Local-energy lower bounds in the ¹S sector of charges −1, −1, +5/4 with masses 1, 1, 0.5

Particles 1, 2 and 3 have charges −1, −1, +5/4 and masses 1, 1, 0.5, and move in continuous space. The first two are identical, with spin ½. With ħ = 1,
H = p₁²/2 + p₂²/2 + p₃² − 1.25/r₁ − 1.25/r₂ + 1/r₁₂,
where r₁ and r₂ are measured from particle 3 and p₃ = −p₁ − p₂.
The ¹S sector has L = 0, even parity and symmetry in the positions of 1 and 2. Its continuum starts at E∞ = −0.26041666…, the 1s energy of the pair (1, 3), whose reduced mass is 1/3. Bound the bottom E₁ of its spectrum from below without knowing any higher level, with gaps relative to the binding energy B = E∞ − E₁.

Bounds and the final range are rounded outwards (lower ends down, upper ends up). Gaps come from the printed numbers.

Barta's inequality. Take φ = exp(−S), which needn't be normalizable. Writing ψ = φf gives ⟨H⟩ = ∫ |φ|² Σᵢ|∇ᵢf|²/(2mᵢ) + ⟨Hφ/φ⟩, so E₁ is at least the infimum of the local energy Hφ/φ = V + Σᵢ(ΔᵢS − |∇ᵢS|²)/(2mᵢ). The poles of the potential V cancel if S's slope in each distance is exactly that pair's reduced mass times its attraction, here (1/3) × 1.25 and −0.5 × 1. That gives S₀ = (5/12)r₁ + (5/12)r₂ − 0.5r₁₂ and, with θᵢ the angle at particle i,
Hφ/φ = −37/48 + (5/24) cos θ₁ + (5/24) cos θ₂ − (25/72) cos θ₃.
This is least on a straight line, since a stationary triangle would need all three cosines' coefficients to share a strict sign. With particle 1, 2 or 3 in the middle it is −161/144, −161/144 or −1/144, so E₁ ≥ −161/144. Dropping the repulsion and p₃² gives −1.5625, which is worse. From above, 154 Hylleraas terms give E₁ ≤ −0.31519, which sets the scale B ≈ 0.05477.

Cubic corrections. Take S = S₀ + P/(ℓ² + r₁² + r₂²) with ℓ = 5, where the cubic P leaves those slopes unchanged wherever two particles meet. Hφ/φ is concave in P, so the best P solves a convex problem. Its terms were dropped one at a time, always the one least missed on a sample of triangles. The table admits them in the reverse order, and gives the best bound so far:
term added | E₁ ≥ | gap/B
r₁₂² | −161/144 | 15
(r₁ + r₂)(r₁r₂ − r₁₂²) | −0.865 | 10
(r₁³ + r₂³) | −0.792 | 8.7
r₁₂³ | −0.786 | 8.6
[r₁r₂(r₁ + r₂ − r₁₂) + r₁₂(r₁² + r₂²)/2] | −0.623 | 5.6
(r₁² + r₂²) | −0.586 | 4.9
With all the terms, ℓ = 2 gives −0.691, ℓ = 10 gives −0.654 and ℓ = 30 gives −0.908.

Certificates. Clearing denominators turns Hφ/φ − E into a polynomial of degree 11, and its Bernstein coefficients are checked to be nonnegative on boxes of size and shape that cover all triangles, however large. With P's coefficients rounded, which can cost a little,
P = 2.2r₁₂² − 0.13(r₁ + r₂)(r₁r₂ − r₁₂²) proves E₁ ≥ −0.87;
P = 2.3r₁₂² − 0.42(r₁³ + r₂³) − 0.4r₁₂³ − 0.57(r₁ + r₂)(r₁r₂ − r₁₂²) + 0.69[r₁r₂(r₁ + r₂ − r₁₂) + r₁₂(r₁² + r₂²)/2] proves E₁ ≥ −0.633;
P = 0.85(r₁² + r₂²) + 2.03r₁₂² − 0.421(r₁³ + r₂³) − 0.335r₁₂³ − 0.482(r₁ + r₂)(r₁r₂ − r₁₂²) + 0.587[r₁r₂(r₁ + r₂ − r₁₂) + r₁₂(r₁² + r₂²)/2] proves E₁ ≥ −0.586. On a few triangles, the local energy of S₀ compares as follows with that for the last P, whose three parts use the unrounded slopes:
r₁, r₂, r₁₂ | Hφ/φ for S₀ | S's three slopes | V | terms linear in S | quadratic term | Hφ/φ
2, 10, 12 | −0.007 | 0.508, 0.0261, −0.0225 | −0.66667 | 0.75252 | −0.35046 | −0.26461
4, 6, 8 | −0.36 | 0.328, 0.107, 0.103 | −0.396 | 0.062 | −0.205 | −0.539
4, 20, 20 | −0.58 | 0.472, −0.0393, −0.00781 | −0.33 | 0.32 | −0.33 | −0.34
6, 8, 10 | −0.48 | 0.251, 0.0559, 0.110 | −0.26 | −0.02 | −0.13 | −0.41
8, 10, 2 | −1.12 | 0.339, 0.155, −0.288 | 0.22 | −0.06 | −0.45 | −0.29
12, 16, 20 | −0.48 | 0.262, 0.0465, 0.0264 | −0.132 | −0.023 | −0.112 | −0.267

What holds the cubic bound down at ℓ = 5. The dual optimum (uncertified) is a distribution over the triangles where Hφ/φ is least, here with r₁ ≤ r₂. Each row merges nearby triangles and shows the heaviest:
weight | r₁, r₂, r₁₂
45% | 3.94, 3.95, 6.38
21% | infinitely large, as 1.00 : 1.00 : ≈ 0 (flat)
19% | 1.84, 1.84, ≈ 0 (flat)
11% | ≈ 0, 3.76, 3.76 (flat)
4% | infinitely large, as ≈ 0 : 1.00 : 1.00 (flat)
< 1% | all others

Higher degrees. Take S = S₀ + P/(ℓ² + r₁² + r₂²)ⁿ, with P of degree 2n + 1 and ℓ from a coarse scan:
n | coefficients | ℓ | E₁ ≥ | gap/B | seconds
1 | 6 | 5 | −0.586 | 4.9 | 0.3
2 | 23 | 5 | −0.3594 | 0.81 | 0.7
3 | 55 | 4 | −0.32323 | 0.15 | 4
4 | 106 | 5 | −0.31647 | 0.023 | 30
So −0.31647 ≤ E₁ ≤ −0.31519. The binding energy lies between 0.05477 and 0.05606.